Bounding an observable with 2-RDM conditions: 8 electrons in 7 orbitals of the molecule CH₅NOS (SMILES CSNO)

The molecule CH₅NOS (SMILES CSNO). Bond lengths in Å: C–S 1.82; C–H5, C–H7 1.08. We keep 8 electrons in 7 localized RHF/6-31G* orbitals, and freeze the other 34. Filled in the mean field: 1 = σ(C–S), 2 = σ(C–H5), 3 = σ(C–H7), 4 = p(S). Empty: 5 = σ*(C–S), 6 = σ*(C–H5), 7 = σ*(C–H7).

H = Σ h_pq E_pq + ½ Σ (pq|rs)(E_pq E_rs − δ_qr E_ps), where E_pq = a_p†a_q + b_p†b_q, and a and b annihilate up and down electrons. Our bounds are for this finite model, defined by these rounded integrals, with h_pq = h_qp, (pq|rs) = (qp|rs) = (rs|pq) and all others zero. Repulsion integrals under 15 were replaced by their mean field. All energies are in millihartree.
h11 = −3591, h22 = −3400, h33 = −3401, h44 = −2529, h55 = −2804, h66 = −2515, h77 = −2506, h12 = −138, h13 = −144, h14 = −3, h15 = −275, h16 = −17, h17 = −49, h23 = −141, h24 = 10, h25 = −88, h26 = −384, h27 = −55, h34 = 34, h35 = −86, h36 = −56, h37 = −379, h47 = 29, h56 = 45, h57 = 39, h67 = 27
(11|11) = 622, (11|22) = 386, (11|33) = 386, (11|44) = 390, (11|55) = 524, (11|66) = 386, (11|77) = 384, (22|22) = 693, (22|33) = 407, (22|44) = 230, (22|55) = 388, (22|66) = 635, (22|77) = 413, (33|33) = 697, (33|44) = 231, (33|55) = 388, (33|66) = 416, (33|77) = 636, (44|44) = 469, (44|55) = 369, (44|66) = 227, (44|77) = 229, (55|55) = 497, (55|66) = 390, (55|77) = 388, (66|66) = 634, (66|77) = 419, (77|77) = 634
(12|12) = 16, (13|13) = 16, (14|14) = 25, (15|15) = 126, (16|16) = 15, (17|17) = 15, (23|23) = 17, (25|25) = 19, (26|26) = 155, (27|27) = 20, (35|35) = 20, (36|36) = 21, (37|37) = 155, (45|45) = 19, (56|56) = 19, (57|57) = 20, (67|67) = 20
(11|12) = 19, (11|13) = 24, (11|15) = 25, (11|25) = 28, (11|26) = 81, (11|35) = 27, (11|37) = 80, (11|67) = −20, (22|12) = 19, (22|15) = 103, (22|16) = 23, (22|23) = 19, (22|36) = 28, (22|37) = 94, (22|57) = −26, (33|13) = 17, (33|15) = 104, (33|16) = −15, (33|17) = 24, (33|23) = 20, (33|26) = 95, (33|27) = 27, (33|47) = −15, (33|56) = −24, (44|15) = −77, (44|25) = 16, (44|26) = 24, (44|35) = 16, (44|37) = 23, (55|13) = 16, (55|15) = 40, (55|25) = 19, (55|26) = 87, (55|35) = 17, (55|37) = 87, (55|67) = −15, (66|15) = 108, (66|16) = 16, (66|26) = −15, (66|36) = 20, (66|37) = 99, (66|57) = −20, (77|15) = 107, (77|17) = 17, (77|26) = 98, (77|27) = 20, (77|37) = −17, (77|47) = −16, (77|56) = −18
(12|25) = 15, (13|35) = 15, (14|45) = −19, (15|26) = 42, (15|37) = 42, (16|56) = 16, (17|57) = 16, (23|27) = 16, (23|36) = 16, (25|56) = 17, (26|37) = 39, (27|67) = 17, (35|57) = 16, (36|67) = 18

We want two-sided bounds on A = E62, the one-electron density matrix element between σ(C–H5) and σ*(C–H5), in the lowest singlet. Which conditions matter for it? The variational 2-RDM (two-electron reduced density matrix) lower bound, or bootstrap, is a semidefinite program. Its unknowns are the one- and two-body moments (expectation values), and it minimizes ⟨H⟩ under conditions that the true state meets. The moments that it finds, the minimizer, need not be those of any state. They can be taken real, and averaged over spin rotations. We start with the sum rules ⟨N⟩ = 8, ⟨E_pq N⟩ = 8⟨E_pq⟩ and ⟨S²⟩ = 0, and with ⟨O†O⟩ ≥ 0 for every O that removes two electrons (the P condition), adds two (Q) or moves one (G). To bound A, we minimize ⟨A⟩ or ⟨−A⟩ instead, with the ceiling ⟨H⟩ ≤ −15436.28, which is just above the energy of multireference CISD (up to two electrons moved from 2222000 or 0222200). We build several such CI states with the help of the exact eigenvector, and pick one with a small error. At each step we try further conditions, going on to larger ones, up to a limit, if none gains much. We shortlist them by their results, and from that list keep the cheapest that narrows the range at least half as much as the best. Tables also give the gain in the energy bound.

For orbital 1, say, α1 = a1†a1, β1 = b1†b1, α1′ = 1 − α1, n1 = E11, m1 = 2 − n1, S1 is its spin, and s1 and d1 project on single and double occupation. A configuration lists the number of electrons in each orbital. We compare with a trial state, here the lowest singlet eigenvector, at −15436.731. Its main configurations, with their weights rounded down, are 2222000 97.2%, 0222200 0.74%, 2202002 0.73%, 2022020 0.73%, 1122110 0.13%, 1212101 0.12%. Numbers are computed in floating point unless they are called proved. Proved bounds are rounded outwards. Unproved energies and gains can be off by 1 in their last digit, as we round them so that they add up. Working uses the printed numbers, an expectation value given without working uses the unrounded moments, and a 0 may be a small number rounded.

The trial state has ⟨A⟩ = −0.0024. Adding λA to H, made Hermitian, would change its energy by λ⟨A⟩ − ½χλ² to second order, with χ = 0.858 per hartree. So actual states with a small extra energy g can shift ⟨A⟩ by about √(2χg). P, Q and G bound the energy by −15438.813, which is g = 2.533 below the ceiling, and that suggests a range of ±0.0659. Diagonalizing H + λA for all λ shows that actual singlet states within that g shift it by −0.0659 and +0.0660 at most.

Step 1. The range is −0.0681 to 0.0637, a width of 0.1318. We always look at the end that is further from the trial state's value. Here that is the upper end, the minimizer of ⟨−A⟩. We show a few of the moments, rounded, in units of 10⁻⁴. We mostly pick ones that differ a lot from the trial state's, or that A or a test below depends on.
moment | meaning | trial state | minimizer
m3n6 | holes in σ(C–H7) times electrons in σ*(C–H5) | 17 | 79
m3n7 | holes in σ(C–H7) times electrons in σ*(C–H7) | 327 | 363
n6n7 | electrons in σ*(C–H5) times electrons in σ*(C–H7) | 13 | 75
E62 | an electron from σ(C–H5) to σ*(C–H5) | −24 | 637
E32² | a pair from σ(C–H5) to σ(C–H7) | 29 | 79
E73² | a pair from σ(C–H7) to σ*(C–H7) | −1728 | −1770
E62n6 | an electron from σ(C–H5) to σ*(C–H5), times electrons in σ*(C–H5) | 3 | −58
Against the trial state, the minimizer changes the terms of H that move no electrons by +4.58. Among the others, it saves most on moving a pair from σ(C–H7) to σ*(C–H7) (−0.65), then a pair from σ(C–H5) to σ*(C–H7) (−0.54), then a pair from σ(C–H7) to σ*(C–H5) (−0.47).
With K = n5 + n6 + n7 electrons excited, ⟨K(K − 1)⟩/⟨K⟩ would be 1 for double excitations alone. It is 1.04 in the trial state and 1.61 in the minimizer, whose excitations come in larger bunches.

In the first two steps we search separately for broken equations ⟨[H, E_pq]⟩ = 0, and may reserve a numbered test for one of them, even if other kinds of test promise more. To find the other numbered tests, we scan thousands of simple inequalities at the minimizer, and pick a few that it breaks, favouring short ones with a large estimated gain.

(1) An eigenstate's energy doesn't change to first order when σ*(C–H5) is rotated into σ(C–H5), so ⟨[H, E26]⟩ = 0. We write out the commutator's largest terms, with the moments as plain numbers, and add the others last.
⟨[H, E26]⟩ = ⟨−1146 E62 − 179 n7 + 174 m3 − 157 n5 + 162 m1 + 15 E62² + 311 E62n6 + …⟩ = −1146(0.0637) − 179(0.0192) + 174(0.0193) − 157(0.0207) + 162(0.0196) + 15(−0.1702) + 311(−0.0058) + 2.38 ≈ −75.13, which is impossible.

Erdahl's T1 condition is ⟨O†O + OO†⟩ ≥ 0 for any sum O of products of three annihilators. The three-body terms cancel.
(2) This tests the amplitude for moving a pair from σ(C–H5) to σ(C–H7) with the T1 operators u = a3b3a7, v = a1b1a7 and w = a2b2a7, writing (u,v) for ⟨u†v + vu†⟩.
(u,u) = ⟨α3β3α7 + α3′β3′α7′⟩ = ⟨α7 + α3′β3′ − α3′α7 − β3′α7⟩ = 96 + 87 − 95 − 86 = 2
(v,v) = ⟨α1β1α7 + α1′β1′α7′⟩ = ⟨α7 + α1′β1′ − α1′α7 − β1′α7⟩ = 96 + 84 − 21 − 17 = 142
(w,w) = ⟨α2β2α7 + α2′β2′α7′⟩ = ⟨α7 + α2′β2′ − α2′α7 − β2′α7⟩ = 96 + 82 − 18 − 17 = 143
(u,v) = ⟨a3†b3†b1a1⟩ = 35
(u,w) = ⟨a3†b3†b2a2⟩ = 40
(v,w) = ⟨a2†b2†b1a1⟩ = 36
For O = 6u − v − w, (O,O) = 36(2) + 142 + 143 − 12(35) − 12(40) + 2(36) = −471, which is impossible. The trial state gives 98.

T2 is like T1, but for products of a creator followed by two annihilators. T2′ extends T2 by letting each of its two squares add its own single annihilators, on any of the same orbitals, to O. Braces limit O to some orbitals. Three sets in braces give the orbitals for each of O's three factors. Doublet or quartet limits O to that spin. A triangle inequality says that the probabilities of an occupation pattern on three spin orbitals and of its opposite have a nonnegative sum. The Brillouin conditions are ⟨[H, E_pq]⟩ = 0, which holds in any eigenstate.
A condition's cost is its number of Lagrange multipliers: one for an equation or inequality, and r(r + 1)/2 for each spin block with r rows, which makes 3724 for P, Q and G.
To search for good orbitals for a type of condition, we estimate the gains of many choices for the end that we look at, solve with up to three of the most promising, and list the best for that end. Other candidates may just take the orbitals of a numbered test. In all we solve with 17 conditions, and list 9.
condition | cost | energy gain | least ⟨A⟩ | greatest ⟨A⟩ | width
(1) alone | 1 | 0.000 | −0.0177 | 0.0134 | 0.0311
(2) alone | 1 | 0.357 | −0.0634 | 0.0589 | 0.1223
(2) with any coefficients | 6 | 0.387 | −0.0630 | 0.0585 | 0.1215
Brillouin conditions | 21 | 0.000 | −0.0074 | 0.0025 | 0.0099
T1 on {2,3}{2,6,7}{3,6,7} | 181 | 0.414 | −0.0624 | 0.0582 | 0.1206
T1 on {1,2,3,7} | 220 | 0.480 | −0.0617 | 0.0571 | 0.1188
quartet T2 on {2,3,6,7} | 300 | 0.486 | −0.0615 | 0.0571 | 0.1186
T2′ on {1,3,5}†{1,3}{5,7} | 606 | 0.213 | −0.0655 | 0.0608 | 0.1263
all triangle inequalities | 728 | 0.004 | −0.0681 | 0.0637 | 0.1318
The Brillouin conditions close 0% of the energy gap, but 92% of the range. We keep (1) alone.

Step 2. We look at the upper end, the minimizer of ⟨−A⟩.
moment | meaning | trial state | minimizer
d5 | σ*(C–S) doubly occupied | 83 | 93
n6n7 | electrons in σ*(C–H5) times electrons in σ*(C–H7) | 13 | 81
E51 | an electron from σ(C–S) to σ*(C–S) | 57 | −389
E62 | an electron from σ(C–H5) to σ*(C–H5) | −24 | 134
E72² | a pair from σ(C–H5) to σ*(C–H7) | −151 | −475
⟨K(K − 1)⟩/⟨K⟩ is 1.64, against 1.04 in the trial state.

(3) An eigenstate's energy doesn't change to first order when σ(C–S) is rotated into σ*(C–S), so ⟨[H, E51]⟩ = 0.
⟨[H, E51]⟩ = ⟨906 E51 + 168 E73 + 198 n7 − 193 m3 + 200 n6 − 191 m2 + 15 E51² + …⟩ = 906(−0.0389) + 168(−0.0315) + 198(0.0199) − 193(0.0202) + 200(0.0185) − 191(0.0184) + 15(−0.1749) + (−0.49) ≈ −43.42, which is impossible.

(4) W = 8 S1·S5 + 3 S3·S5 vanishes unless σ*(C–S) has an unpaired electron. If only orbital 1 has one too, W ≥ −6, and if only 3 has, W ≥ −9/4. If both have, W is 11/4 in the quartet and −25/4 or ¾ in the doublets. So W ≥ −(25/4) s5.
⟨(25/4) s5 + 8 S1·S5 + 3 S3·S5⟩ = (25/4)(30) + 8(−24) + 3(−6) = −22.5, which is impossible. The trial state gives 7.2.

We solve with 17 conditions, and list 9.
condition | cost | energy gain | least ⟨A⟩ | greatest ⟨A⟩ | width
(4) alone | 1 | 0.004 | −0.0177 | 0.0134 | 0.0311
(3) alone | 1 | 0.000 | −0.0140 | 0.0098 | 0.0238
Brillouin conditions | 21 | 0.000 | −0.0074 | 0.0025 | 0.0099
T1 on {6,7}{2,3,6}{2,3,7} | 181 | 0.406 | −0.0165 | 0.0121 | 0.0286
(4) for every choice of orbitals | 210 | 0.005 | −0.0177 | 0.0134 | 0.0311
T2 on {1,3,5}†{5}{1,3,7} | 216 | 0.132 | −0.0175 | 0.0129 | 0.0304
quartet T2 on {2,3,6,7} | 300 | 0.486 | −0.0162 | 0.0119 | 0.0281
all triangle inequalities | 728 | 0.004 | −0.0177 | 0.0134 | 0.0311
doublet T2 on {1,2,5,6}†{5,6}{1,2,5} | 990 | 0.267 | −0.0171 | 0.0125 | 0.0296
We keep the Brillouin conditions.

Step 3. We look at the lower end, the minimizer of ⟨A⟩. The unit is now 10⁻⁵.
moment | meaning | trial state | minimizer
d6 | σ*(C–H5) doubly occupied | 777 | 1167
m3n6 | holes in σ(C–H7) times electrons in σ*(C–H5) | 167 | 1294
n5n6 | electrons in σ*(C–S) times electrons in σ*(C–H5) | 174 | 1237
E62 | an electron from σ(C–H5) to σ*(C–H5) | −245 | −743
E62² | a pair from σ(C–H5) to σ*(C–H5) | −17274 | −19863
⟨K(K − 1)⟩/⟨K⟩ is 1.85, against 1.04 in the trial state.

(5) W = 3 S2·S6 + S1·S6 vanishes unless σ*(C–H5) has an unpaired electron. If only orbital 2 has one too, W ≥ −9/4, and if only 1 has, W ≥ −¾. If both have, W is 1 in the quartet and −1 ± ½√7 in the doublets. So, rounding down, W ≥ −(19/8) s6.
⟨(19/8) s6 + 3 S2·S6 + S1·S6⟩ = (19/8)(121) + 3(−131) + (−95) ≈ −201, which is impossible. The trial state gives 32.

(6) X = α2′ + β6 − α6 takes integer values, so X(X − 1) ≥ 0.
⟨½X(X − 1)⟩ = ⟨α6 − α2′α6 + α2′β6 − α6β6⟩ = 1227 − 1186 + 1098 − 1167 = −28, which is impossible. The trial state gives 0.9.

We can ask that a few orbitals have a positive reduced density matrix, with only the electron numbers and spins that the other orbitals can complete. Its higher moments are new unknowns, shared with any other condition on those orbitals. Three-positivity is ⟨O†O⟩ ≥ 0 for every O with terms of degree one and three, with the three-body moments as new unknowns. The stability condition is ⟨[O†, [H, O]]⟩ ≥ 0 for every combination O of the E_pq, which keeps N and S and so can't lower the energy.
We solve with 13 conditions, and list 8.
condition | cost | energy gain | least ⟨A⟩ | greatest ⟨A⟩ | width
(6) alone | 1 | 0.000 | −0.0073 | 0.0025 | 0.0098
density matrix of {1,2,6} | 105 | 0.258 | −0.0070 | 0.0019 | 0.0089
quartet T1 | 630 | 0.140 | −0.0072 | 0.0023 | 0.0095
all triangle inequalities | 728 | 0.004 | −0.0073 | 0.0024 | 0.0097
density matrix of {1,2,3,6} | 902 | 0.896 | −0.0062 | 0.0011 | 0.0073
three-positivity on {2,6,7} | 1094 | 0.252 | −0.0069 | 0.0022 | 0.0091
stability condition | 1225 | 0.000 | −0.0074 | 0.0025 | 0.0099
quartet T2 on {1,2,3,6,7} | 1275 | 1.071 | −0.0058 | 0.0008 | 0.0066
We keep the density matrix of {1,2,3,6}.

Step 4. We look at the lower end, the minimizer of ⟨A⟩.
moment | meaning | trial state | minimizer
m1n7 | holes in σ(C–S) times electrons in σ*(C–H7) | 197 | 797
n5n7 | electrons in σ*(C–S) times electrons in σ*(C–H7) | 174 | 979
E62 | an electron from σ(C–H5) to σ*(C–H5) | −245 | −615
E31² | a pair from σ(C–S) to σ(C–H7) | 275 | 769
E62² | a pair from σ(C–H5) to σ*(C–H5) | −17274 | −19525
⟨K(K − 1)⟩/⟨K⟩ is 1.55, against 1.04 in the trial state.

(7) This tests the amplitude for moving a pair from σ(C–S) to σ(C–H7) with the T1 operators u = a3b3a7 and v = a1b1a7.
(u,u) = ⟨α3β3α7 + α3′β3′α7′⟩ = ⟨α7 + α3′β3′ − α3′α7 − β3′α7⟩ = 927 + 836 − 914 − 816 = 33
(v,v) = ⟨α1β1α7 + α1′β1′α7′⟩ = ⟨α7 + α1′β1′ − α1′α7 − β1′α7⟩ = 927 + 845 − 188 − 211 = 1373
(u,v) = ⟨a3†b3†b1a1⟩ = 385
For O = 5u − v, (O,O) = 25(33) + 1373 − 10(385) = −1652, which is impossible. The trial state gives 844.

(8) X = β1′ + β3′ + α5 − β5 − β7 takes integer values, so X(X − 1) ≥ 0.
⟨½X(X − 1)⟩ = ⟨β5 + β7 + β1′β3′ + β1′α5 − β1′β5 − β1′β7 + β3′α5 − β3′β5 − β3′β7 − α5β5 − α5β7 + β5β7⟩ = 1066 + 927 + 168 + 844 − 984 − 188 + 245 − 222 − 914 − 921 − 261 + 228 = −12, which is impossible. The trial state gives 10.8.

We solve with 18 conditions, and list 10.
condition | cost | energy gain | least ⟨A⟩ | greatest ⟨A⟩ | width
(8) alone | 1 | 0.000 | −0.0061 | 0.0011 | 0.0072
T1 on {7}{1,3}{1,3} | 11 | 0.156 | −0.0060 | 0.0010 | 0.0070
T1 on {1,3,7} | 37 | 0.172 | −0.0060 | 0.0010 | 0.0070
T1 on {1,3,5,6,7} | 875 | 0.480 | −0.0055 | 0.0006 | 0.0061
density matrix of {1,3,6,7} | 902 | 0.540 | −0.0054 | 0.0004 | 0.0058
density matrices of {1,3,5,7} and {1,3,6,7} | 1804 | 0.655 | −0.0052 | 0.0002 | 0.0054
T2′ on {3,5,6,7}†{5,7}{1,3,5,7} | 1921 | 0.380 | −0.0057 | 0.0006 | 0.0063
T2 on {1,3,5,6,7}†{5,7}{1,3,5,7} | 2155 | 0.417 | −0.0056 | 0.0006 | 0.0062
T1 on {1,2,3,5,6,7} | 2695 | 0.696 | −0.0050 | 0.0000 | 0.0050
T2′ on {1,2,3,5,6,7}†{3,5,7}{1,3,5,7} | 5919 | 0.542 | −0.0054 | 0.0003 | 0.0057
We keep T1 on {1,3,5,6,7}.

Step 5. We look at the upper end, the minimizer of ⟨−A⟩.
moment | meaning | trial state | minimizer
m1m3 | holes in σ(C–S) times holes in σ(C–H7) | 185 | 459
m2n5 | holes in σ(C–H5) times electrons in σ*(C–S) | 239 | 674
m2n7 | holes in σ(C–H5) times electrons in σ*(C–H7) | 164 | 548
E62 | an electron from σ(C–H5) to σ*(C–H5) | −245 | 59
E51E62 | electrons from σ(C–S) to σ*(C–S) and from σ(C–H5) to σ*(C–H5) | −7328 | −8596
⟨K(K − 1)⟩/⟨K⟩ is 1.35, against 1.04 in the trial state.

(9) This tests the amplitude for moving a pair from σ(C–S) to σ(C–H7) with the T2 operators u = b1†a3a7 and v = b3†a1a7.
(u,u) = ⟨β1′α3α7 + β1α3′α7′⟩ = ⟨α3′ − β1′α3′ + β1′α7 − α3′α7⟩ = 955 − 112 + 97 − 935 = 5
(v,v) = ⟨α1β3′α7 + α1′β3α7′⟩ = ⟨α1′ − α1′β3′ − α1′α7 + β3′α7⟩ = 963 − 112 − 107 + 815 = 1559
(u,v) = ⟨−a3†b3†b1a1⟩ = −182
For O = 10u + v, (O,O) = 100(5) + 1559 + 20(−182) = −1581, which is impossible. The trial state gives 1178.

We solve with 15 conditions, and list 9.
condition | cost | energy gain | least ⟨A⟩ | greatest ⟨A⟩ | width
(9) alone | 1 | 0.003 | −0.0055 | 0.0006 | 0.0061
density matrices of {1,3,7}, {2,3,7}, {2,4,6} and {3,4,7} | 420 | 0.084 | −0.0054 | 0.0003 | 0.0057
T2 on {1,3,7} | 423 | 0.017 | −0.0055 | 0.0005 | 0.0060
stability condition | 1225 | 0.000 | −0.0055 | 0.0006 | 0.0061
T1 on {1,3,5,6,7}{1,3,5,6,7}{2,3,5,6,7} | 2355 | 0.180 | −0.0051 | 0.0002 | 0.0053
T1 on {1,2,3,5,6,7} | 2695 | 0.216 | −0.0050 | 0.0000 | 0.0050
T2′ on {1,2,3,7} | 2928 | 0.101 | −0.0054 | 0.0004 | 0.0058
T2 on {1,2,3,5,6,7}†{1,2,3,6}{1,2,3,6} | 5322 | 0.049 | −0.0051 | 0.0004 | 0.0055
all of T1 | 6958 | 0.344 | −0.0049 | −0.0001 | 0.0048
We keep T1 on {1,3,5,6,7}{1,3,5,6,7}{2,3,5,6,7}.

In one more step we solve with 12 conditions, but the one that we would keep narrows the range by only 6%. We stop without it.

For comparison, we add whole conditions to P, Q and G in place of ours.
condition | cost | energy gap | width | width with the Brillouin conditions too
all of T1 | 6958 | 0.422 | 0.0774 | 0.0049
all of T2′ | 74781 | 0.034 | 0.0577 | 0.0032

For the conditions that we kept, the Lagrange multipliers write A and −A as constants plus terms with nonnegative expectation values (sum-of-squares certificates, too long to print). Rounding them and the trial state, checking in exact arithmetic and rounding the result outwards proves −0.0052 ≤ ⟨A⟩ ≤ 0.0002.